Bounds on ground-state correlations in the Hubbard model on the face-centred cubic lattice at n = 3/4

Spin-½ electrons move on an infinite three-dimensional lattice. The bond vectors, in the lattice basis, are (1,0,0), (0,1,0), (0,0,1), (1,0,−1), (1,−1,0), (0,1,−1). Each site has twelve bonds.

  H = −Σ_bonds t T_ij + Σ_sites U d_i,

with T_ij = Σ_σ (c†_iσ c_jσ + h.c.), n_i = n_i↑ + n_i↓ and d_i = n_i↑ n_i↓. Here t = 1 and U = 2. There are n = 3/4 electrons per site, and e is the ground-state energy per site. What can be proved about ⟨d(000)⟩ and ⟨S(000)·S(010)⟩, with S_i the spin at i, and about other local means, in any ground state averaged over the translations and point symmetries of H? Sites are named by position, so 100 is the site at (1,0,0).

Bounds and proved ranges are rounded outwards (lower ends down, upper ends up), and a tiny safety margin can shift even round values. Percentages and ratios come from the printed numbers.

Averaging also over spin rotations changes none of the means bounded here. The state's expectation values (moments) have the given density, and obey four more kinds of constraint. Minimizing and maximizing a mean over all symmetric moments that do so is a semidefinite program, whose dual certifies the range.

Positivity: ⟨O†O⟩ ≥ 0 for every O on one bond, and for all linear combinations of the following. Operators are taken from windows: those of radius 0 and 1, counted in bonds, around the sites 001 010 011 100 101 110 hold 6 and 38 sites. The largest supplies c_i; b_i. That of radius 0 supplies S_i; {n_i, n_i²}; c_i c_i; c†_i c_j; c_i c_j; ñ_i c_j; S_i c_j; c†_i c_j c_j; S_i S_j; S_i c_l; ñ_i c_l. Here a pair i, j is a bond; l is two bonds from i; ñ_i = n_i − 1; b_iσ = (2n_i,−σ − 1)c_iσ. Adjoints and all spin components are included. Positivity is also imposed for all O on the sites 000 001 010 100. These involve 294 moments and give e ≥ −2.844.

Energy: a ground state lies below every trial state. Uncorrelated sites, filled at random so as to minimize just the on-site terms, have energy 0. A Hartree–Fock state with no appreciable local spins and about equal densities on all sites gives e ≤ −2.438. Separate rods holding 13/24 of the bonds, in matrix-product states of bond dimension 50, give e ≤ −1.671. So the moments' energy is held below −2.438.

Stationarity: ⟨[H, O]⟩ = 0 for every number-conserving O. A search among O of low degree gave two independent equations with no new moments. An example follows. We write P_ij = c†_i↑ c†_i↓ c_j↓ c_j↑ + h.c., X_ij = Σ_σ (c†_iσ c_jσ + h.c.) n_i,−σ, Y_ij = Σ_σ (c†_iσ c_jσ + h.c.)(n_i,−σ − n_j,−σ)², S_ij = ½ c†_i σ c_j + h.c. (σ being the Pauli matrices) and R_kij = c†_k↑ c†_k↓ (c_i↓ c_j↑ + c_j↓ c_i↑) + h.c.
O = Σ_σ n_i,−σ c†_iσ c_jσ − h.c., with i = 210, j = 110, gives after merging equivalent terms
  4⟨d(110)⟩ − ⟨n(110) n(111)⟩ + 4⟨S(110)·S(111)⟩ + 2⟨P(110,111)⟩ + 4⟨X(110,111)⟩ + ⟨Y(110,111)⟩ + 4⟨X(110,211)⟩ + ⟨X(010,210)⟩ + 2⟨X(101,210)⟩ − 2⟨n(110) T(111,210)⟩ + 8⟨S(110)·S(111,210)⟩ + 4⟨R(110,111,210)⟩ − 2⟨n(210) T(110,211)⟩ + 8⟨S(210)·S(110,211)⟩ + 4⟨R(210,110,211)⟩ − 0.5⟨n(210) T(110,310)⟩ + 2⟨S(210)·S(110,310)⟩ + ⟨R(210,110,310)⟩ − ⟨n(210) T(110,201)⟩ + 4⟨S(210)·S(110,201)⟩ + 2⟨R(210,110,201)⟩ = 0.
Without stationarity, the moments found at the lowest and highest ⟨d(000)⟩ make it −1.50 and 1.22.

Stability: the state is a ground state of H − μN for some chemical potential μ, so ⟨O†[H − μN, O]⟩ ≥ 0. This is imposed for linear combinations of one-site operators from the window of radius 0. Since μ is unknown, they have to conserve N. For Hermitian O it is the sum rule ⟨[O, [H, O]]⟩ ≥ 0:
  O = d(000) gives 12⟨X(000,001)⟩ ≥ 0;
  O = n(000) gives 12⟨T(000,001)⟩ ≥ 0.

The table has the proved ranges as constraints are added, and then as some are weakened again.
constraints | ⟨d(000)⟩ | ⟨S(000)·S(010)⟩ | seconds
single bonds and energy | 0.000 to 0.364 | −0.552 to 0.137 | <0.1
positivity and energy | 0.024 to 0.225 | −0.124 to 0.067 | 10
+ stationarity | 0.034 to 0.212 | −0.120 to 0.066 | 10
+ stability | 0.034 to 0.212 | −0.120 to 0.066 | 9
no energy ceiling | 0.000 to 0.376 | −0.188 to 0.188 | 7
no energy ceiling and no stability | 0.000 to 0.376 | −0.188 to 0.188 | 7
For ⟨d(000)⟩, stationarity narrows the range by 11%. With no ceiling it is 2.1 times as wide. For ⟨S(000)·S(010)⟩, stationarity narrows the range by 2.6%. With no ceiling it is 2.0 times as wide.

With all constraints, the proved ranges are these, beside uncertified values.
mean | bonds apart | proved range | best trial state
⟨d(000)⟩ | 0 | 0.034 to 0.212 | 0.141
⟨T(000,010)⟩ | 1 | 0.417 to 0.516 | 0.453
⟨T(001,110)⟩ | 2 | −0.382 to 0.279 | −0.066
⟨S(000)·S(010)⟩ | 1 | −0.120 to 0.066 | −0.019
⟨S(001)·S(110)⟩ | 2 | −0.276 to 0.125 | −0.0004
⟨n(000) n(010)⟩ | 1 | 0.389 to 0.781 | 0.537
⟨n(001) n(110)⟩ | 2 | 0.247 to 0.894 | 0.562
⟨P(000,010)⟩ | 1 | −0.095 to 0.209 | 0.026

The sign of the spin correlation is left open for ⟨S(000)·S(010)⟩ and ⟨S(001)·S(110)⟩. The energy itself is known to 17% of the 2.438 gained over the uncorrelated sites: −2.844 ≤ e ≤ −2.438.